Exactly solvable pieces for the spin-3/2 Heisenberg model on the Union Jack lattice, J = (1, 1)

Spins 3/2 sit on the infinite Union Jack lattice (the dual of the tiling 4.8²). Its 2D cell has two sites (A, B), and A(1,0) is A shifted by (1,0) cells. Each cell's six bonds form two symmetry classes:
class 1, J₁ = 1: A–A(1,0), A–A(0,1) (making a connected net)
class 2, J₂ = 1: A–B, A–B(1,0), A–B(0,−1), A–B(1,−1) (making a connected net)
H = Σ J Sᵢ·Sⱼ counts each bond once, with ħ = 1. Bound the ground-state energy per site, e.

Decimal bounds are rounded outwards (lower ones down, upper ones up). Gaps and percentages come from the printed numbers.

Let cₖ be the mean of ⟨S·S⟩ over class k. The classes have 1 and 2 bonds per site, so e = c₁ + 2c₂. An operator inequality on a small piece, averaged over its symmetry copies, constrains c₁ and c₂ in any state. Minimizing e under such constraints gives a lower bound. A piece's sites are numbered as listed, and a sum of spins shares its letter with its quantum number.

Single bonds allow −15/4 ≤ c₁, c₂ ≤ 9/4, so e ≥ −45/4, with the optimum c = (−15/4, −15/4).

Stars.
(a) On the four-arm star {A, B, B(1,0), B(0,−1), B(1,−1)}, K = S₂+S₃+S₄+S₅ and T = S₁+K give S₁·K = (1/2)T(T+1) − (1/2)K(K+1) − 15/8, with minimum −21/2 at (K, T) = (6, 9/2) (next −9 at (5, 7/2), then −15/2 at (4, 5/2)). Its four bonds of class 2 give 4c₂ ≥ −21/2, which the last optimum's −15 violates.
(b) On the eight-arm star {A, B, A(1,0), A(−1,0), A(0,1), A(0,−1), B(1,0), B(0,−1), B(1,−1)}, K = S₂+…+S₉ and T = S₁+K give S₁·K = (1/2)T(T+1) − (1/2)K(K+1) − 15/8, with minimum −39/2 at (K, T) = (12, 21/2) (next −18 at (11, 19/2), then −33/2 at (10, 17/2)). Its bonds 1–3, 1–4, 1–5, 1–6 (class 1) and 1–2, 1–7, 1–8, 1–9 (class 2) give 4c₁ + 4c₂ ≥ −39/2, which the last optimum's −30 violates.
By (a) and (b), e = (1/4)(4c₂) + (1/4)(4c₁ + 4c₂) ≥ −21/8 − 39/8 = −15/2, now at c = (−9/4, −21/8).

Simplices.
(c) On the triangle {A, B, A(0,1)}, T = S₁+S₂+S₃ gives S₁·S₂ + S₁·S₃ + S₂·S₃ = (1/2)T(T+1) − 45/8, with minimum −21/4 at T = 1/2 (next −15/4 at 3/2, then −5/4 at 5/2). Its bonds 1–3 (class 1) and 1–2, 2–3 (class 2) give c₁ + 2c₂ ≥ −21/4, which the last optimum's −15/2 violates.
By (c), e = (c₁ + 2c₂) ≥ −21/4, now at c = (−21/8, −21/16).

Complete multipartite pieces gain nothing, as c = (−3/2, −15/8) has the same energy and satisfies the earlier ones and all 4 inequalities kept for these pieces, which aren't listed here.

Pieces with weighted inner bonds.
(d) On the square pyramid {B, A, A(−1,1), A(−1,0), A(0,1)}, K = S₂+S₃, L = S₄+S₅, M = K+L and T = S₁+M give 8S₁·M + 3K·L = 4T(T+1) − (5/2)M(M+1) − (3/2)L(L+1) − (3/2)K(K+1) − 15, with minimum −66 at (K, L, M, T) = (3, 3, 3, 3/2) and (3, 3, 4, 5/2) (next −63 at (3, 3, 2, 1/2) and (3, 3, 5, 7/2)). Its bonds 2–4, 2–5, 3–4, 3–5 (class 1) and 1–2, 1–3, 1–4, 1–5 (class 2), counted with their weights, give 12c₁ + 32c₂ ≥ −66, which the last optimum's −78 violates.
(e) On the four-triangle windmill {A, B, A(−1,0), A(1,0), B(1,−1), A(0,1), B(1,0), A(0,−1), B(0,−1)}, K = S₂+S₃, L = S₄+S₅, M = S₆+S₇, N = S₈+S₉, P = K+L+M+N and T = S₁+P give 4S₁·P + 3S₈·S₉ + 3S₆·S₇ + 3S₄·S₅ + 3S₂·S₃ = 2T(T+1) − 2P(P+1) + (3/2)N(N+1) + (3/2)M(M+1) + (3/2)L(L+1) + (3/2)K(K+1) − 105/2, with minimum −63 at (K, L, M, N, P, T) = (1, 1, 1, 1, 4, 5/2), (1, 1, 1, 2, 5, 7/2), (1, 1, 2, 2, 6, 9/2), (1, 2, 2, 2, 7, 11/2) and (2, 2, 2, 2, 8, 13/2) (next −60), up to swapping like groups of sites. Its four class-1 and eight class-2 bonds, counted with their weights, give 16c₁ + 28c₂ ≥ −63, which the last optimum's −153/2 violates.
By (d) and (e), e = (1/44)(12c₁ + 32c₂) + (1/22)(16c₁ + 28c₂) ≥ −3/2 − 63/22 = −48/11, now at c = (−21/22, −75/44).

Trial states give upper bounds.
Put B down and A up in every cell. Then 0 of 2 and 4 of 4 bonds are antiparallel, so c = (9/4, −9/4) and e ≤ −9/4 = −2.25.
On each antiparallel bond, with i up and j down, now apply exp(−2iθ SˣᵢSʸⱼ), and write s = sin θ, u = cos θ. These gates commute, and a partner of spin S shortens a site's mean spin by u^(2S). Summing 2S over a site's partners gives m = 12. With g = uᵐ⁻¹, a gated bond's ⟨S·S⟩ is multiplied by gᵢgⱼ + s(gᵢ + gⱼ), and any other's by u^(2S) for each partner that its ends don't share:
  c₁ = (9/4)u¹²
  c₂ = −(9/4)u²² − (9/2)su¹¹
At s = 0.12, c ≈ (2.06247, −2.41678) and e ≤ −2.7710.
Or isolate the braced square {A, A(0,1), B, B(1,0)}, repeated by (1,1) and (1,−1). Rotation-averaged ground states make all other bonds vanish. On {A, A(0,1), B, B(1,0)}, K = S₃+S₄ and T = S₁+S₂+K give S₁·S₂ + S₁·K + S₂·K = (1/2)T(T+1) − (1/2)K(K+1) − 15/4, with minimum −39/4 at (K, T) = (3, 0). So e ≤ (−39/4)/4 = −39/16 = −2.4375.

Each row keeps the pieces above it, except in the last column. Gaps run from the exact fractions above to the −2.7710 of the gated state, relative to its magnitude.
pieces added | inequalities kept for these pieces (the strongest for each left side) | e ≥ | gap | e ≥ from these and single bonds
single bonds | 4 | −11.2500 | 306% | −11.2500
stars | 7 | −7.5000 | 171% | −7.5000
simplices | 1 | −5.2500 | 89% | −5.2500
complete multipartite pieces | 4 | −5.2500 | 89% | −6.3750
pieces with weighted inner bonds | 71 | −4.3637 | 57% | −4.3637
The last column also rests on:
  4c₂ ≥ −12, from equal weights on the square {A, A(1,0), B(1,0), B(1,−1)} (opposite corners first)
  4c₁ + 4c₂ ≥ −27/2, from equal weights on the square pyramid {B, A, A(−1,1), A(−1,0), A(0,1)}
  for complete multipartite pieces, e = (1/4)(4c₂) + (1/4)(4c₁ + 4c₂) ≥ −3 − 27/8 = −51/8
Of the inequalities kept in all rows together, 76 aren't printed above, as no bound in the table needs them.

So −4.3637 ≤ e ≤ −2.7710. The gated state leaves slack 13.4127 in (d) and 28.3297 in (e). Multiplied by 1/44 and 1/22, that is 19% and 81% of the gap of 1.5927. With e ≤ −2.7710, single bonds and the lettered inequalities force −2.625 ≤ c₂ ≤ 0.490.

Varying J₂ alone also uses:
  4c₁ ≥ −21/2, from equal weights on the four-arm star {A, A(1,0), A(−1,0), A(0,1), A(0,−1)}
  2c₁ + 8c₂ ≥ −33/2, from weights 2 (1–2, 1–3, 1–4, 1–5) and 1 (2–3, 4–5) on the bow tie {B, A, A(0,1), A(−1,0), A(−1,1)}
  21c₁ + 13c₂ ≥ −63, from weights 7 (1–2, 1–3, 1–4, 1–5) and 3 (3–4, 3–5) on the 5-site piece {A, A(1,0), B, A(−1,0), A(0,1)}
  12c₁ + 40c₂ ≥ −81, from weights 10 (1–2, 1–3, 1–4, 1–5) and 3 (2–4, 2–5, 3–4, 3–5) on the square pyramid {B, A, A(−1,1), A(−1,0), A(0,1)}
The bound is then a broken line:
J₂ | optimal c | e ≥
0 to 13/42 | (−21/8, −63/104) | −21/8 − (63/52)J₂
13/42 to 7/8 | (−189/76, −63/76) | −189/76 − (63/38)J₂
7/8 to 4/3 | (−21/22, −75/44) | −21/22 − (75/22)J₂
4/3 to 5/3 | (−1/2, −15/8) | −1/2 − (15/4)J₂
5/3 to 2 | (3/4, −9/4) | 3/4 − (9/2)J₂